Lower bounds from smaller clusters, for a negative biexciton with hole masses 1.5 and 1 and electron mass 1.5

Five point charges move in continuous three-dimensional space, with H = Σ pᵢ²/2mᵢ + Σᵢ<ⱼ qᵢqⱼ/rᵢⱼ and ħ = 1. Particles 1 to 5 have charges +1, −1, −1, −1, +1 and masses 1.5, 1.5, 1.5, 1.5, 1. E is the bottom of the spectrum, at zero total momentum. No exclusion principle is imposed, as if identical particles were bosons or all had different internal states. Labels such as 12 name groups of particles. Bound E by splitting H.

Bounds are rounded outwards (lower ones down, upper ones up), with each ν in the sums over pairs rounded down. Gaps, and percentages of them, come from the printed numbers.

If H is split into pieces, E is at least the sum of their ground energies. An attraction −g/r with kinetic energy νk²/2, where the momentum k is conjugate to the separation, has the ground energy −g²/(2ν). An isolated pair has ν = 1/mᵢ + 1/mⱼ:
attracting pairs | g | ν | energy alone
12, 13, 14 | 1 | 4/3 | −0.375
25, 35, 45 | 1 | 5/3 | −0.3

Drop the repulsions (15, 23, 24, 34) and divide each particle's kinetic energy equally among its attractions. Rounded down, the pairs get ν₁₂ = ν₁₃ = ν₁₄ = 5/9; ν₂₅ = ν₃₅ = ν₄₅ = 2/3, so E ≥ −½[3 × 1/(5/9) + 3 × 1/(2/3)] = −4.9500. Better, particle 1 gives 1/3 to 12, 1/3 to 13 and 1/3 to 14; 2 gives 0.58 to 12 and 0.42 to 25; 3 gives 0.58 to 13 and 0.42 to 35; 4 gives 0.58 to 14 and 0.42 to 45; 5 gives 1/3 to 25, 1/3 to 35 and 1/3 to 45. Then ν₁₂ = ν₁₃ = ν₁₄ = 0.6088; ν₂₅ = ν₃₅ = ν₄₅ = 0.6133, and E ≥ −½[3 × 1/0.6088 + 3 × 1/0.6133] ≥ −4.9097.

At zero total momentum p₁ can be eliminated, and any combination Σcₙpₙ with cⱼ − cᵢ = 1 (and c₁ = 0) is conjugate to the separation of i and j. A semidefinite program picks
k₁₂ = p₂ + 0.35p₃ + 0.35p₄ + 0.5p₅, ν₁₂ = 0.898
k₁₃ = 0.35p₂ + p₃ + 0.35p₄ + 0.5p₅, ν₁₃ = 0.898
k₁₄ = 0.35p₂ + 0.35p₃ + p₄ + 0.5p₅, ν₁₄ = 0.898
k₂₅ = −0.42p₂ + 0.12p₃ + 0.12p₄ + 0.58p₅, ν₂₅ = 0.981
k₃₅ = 0.12p₂ − 0.42p₃ + 0.12p₄ + 0.58p₅, ν₃₅ = 0.981
k₄₅ = 0.12p₂ + 0.12p₃ − 0.42p₄ + 0.58p₅, ν₄₅ = 0.981
To three decimals, Σνk² is 1.319p₂² + 1.319p₃² + 1.319p₄² + 1.664p₅² + 1.308p₂·p₃ + 1.308p₂·p₄ + 1.322p₂·p₅ + 1.308p₃·p₄ + 1.322p₃·p₅ + 1.322p₄·p₅, and twice the kinetic energy is 1.333p₂² + 1.333p₃² + 1.333p₄² + 1.667p₅² + 1.333p₂·p₃ + 1.333p₂·p₄ + 1.333p₂·p₅ + 1.333p₃·p₄ + 1.333p₃·p₅ + 1.333p₄·p₅. Unrounded, the latter minus the former is positive semidefinite. So E ≥ −½[3 × 1/0.898 + 3 × 1/0.981] ≥ −3.1995.

A triple can also keep part of a repulsion. Each takes a positive part of the kinetic form, which fixes its three ν (rounded here, with their shares of the isolated values; the rest of each is spent in triples that lack that pair). Its energy is at least inf (hφ)/φ for its Hamiltonian h and any φ > 0 (Barta). Here log φ is a polynomial of 255 terms in compactified distances, and Bernstein expansions verify the infimum. With optimized shares:
123 (and likewise 124, 134): potential −0.37/r₁₂ − 0.37/r₁₃ + 0.5/r₂₃, with ν₁₂ = 0.4315 (32%), ν₁₃ = 0.4315 (32%), ν₂₃ < 0.0001. Its pair 12 alone would have −0.1586, and the triple is above −0.15890.
125 (and likewise 135, 145): potential −0.26/r₁₂ − 0.28/r₂₅ + (1/3)/r₁₅, with ν₁₂ = 0.3467 (26%), ν₂₅ = 0.4021 (24%), ν₁₅ = 0.0021 (0.13%). Its pair 12 alone would have −0.09749, and the triple is above −0.09820.
235 (and likewise 245, 345): potential −0.36/r₂₅ − 0.36/r₃₅ + 0.5/r₂₃, with ν₂₅ = 0.4969 (30%), ν₃₅ = 0.4969 (30%), ν₂₃ < 0.0001. Its pair 25 alone would have −0.1304, and the triple is above −0.13063.
So E ≥ −3 × 0.15890 − 3 × 0.09820 − 3 × 0.13063 ≥ −1.1632.

From above, 300 correlated Gaussians give E ≤ −0.7509, in ball arithmetic. Relative to that energy:
pieces | E ≥ | gap | seconds
pairs, equal shares | −4.9500 | 559% | –
pairs, tuned shares | −4.9097 | 554% | –
pairs, mixed momenta | −3.1995 | 326% | 0.02
triples | −1.1632 | 55% | 50
Thus −1.1632 ≤ E ≤ −0.7509, from the row for triples. Triples close 83% of the gap that pairs leave.

The rest is uncertified. The triples' own trial energies add up to −1.1596, so up to about 0.87% of their gap comes from bounding them, and the rest from the splitting. With the repulsions dropped, the best triples would give about −3.09. In the Gaussian state the repulsion is 0.313 (15) and 0.789 (23, 24, 34), or 45% of the pairs' gap of 2.4486. Each triple's mean in that state exceeds its bound. The last column is the loss, relative to |E|, of the best splitting without that triple and its copies.
triple | mean | excess, over all copies | loss without it
123 (×3) | −0.10889 | 0.15003 | 71%
125 (×3) | −0.06550 | 0.09810 | 31%
235 (×3) | −0.07593 | 0.16410 | 64%

The relaxations' optimal ⟨1/r⟩, beside the Gaussian state's:
pairs | coupling | pairs' optimum | triples' optimum | Gaussians
12, 13, 14 | −1 | 1.11 | 0.43 | 0.462
15 | +1 | dropped | 0.054 | 0.313
23, 24, 34 | +1 | dropped | under 0.002 | 0.263
25, 35, 45 | −1 | 1.02 | 0.36 | 0.406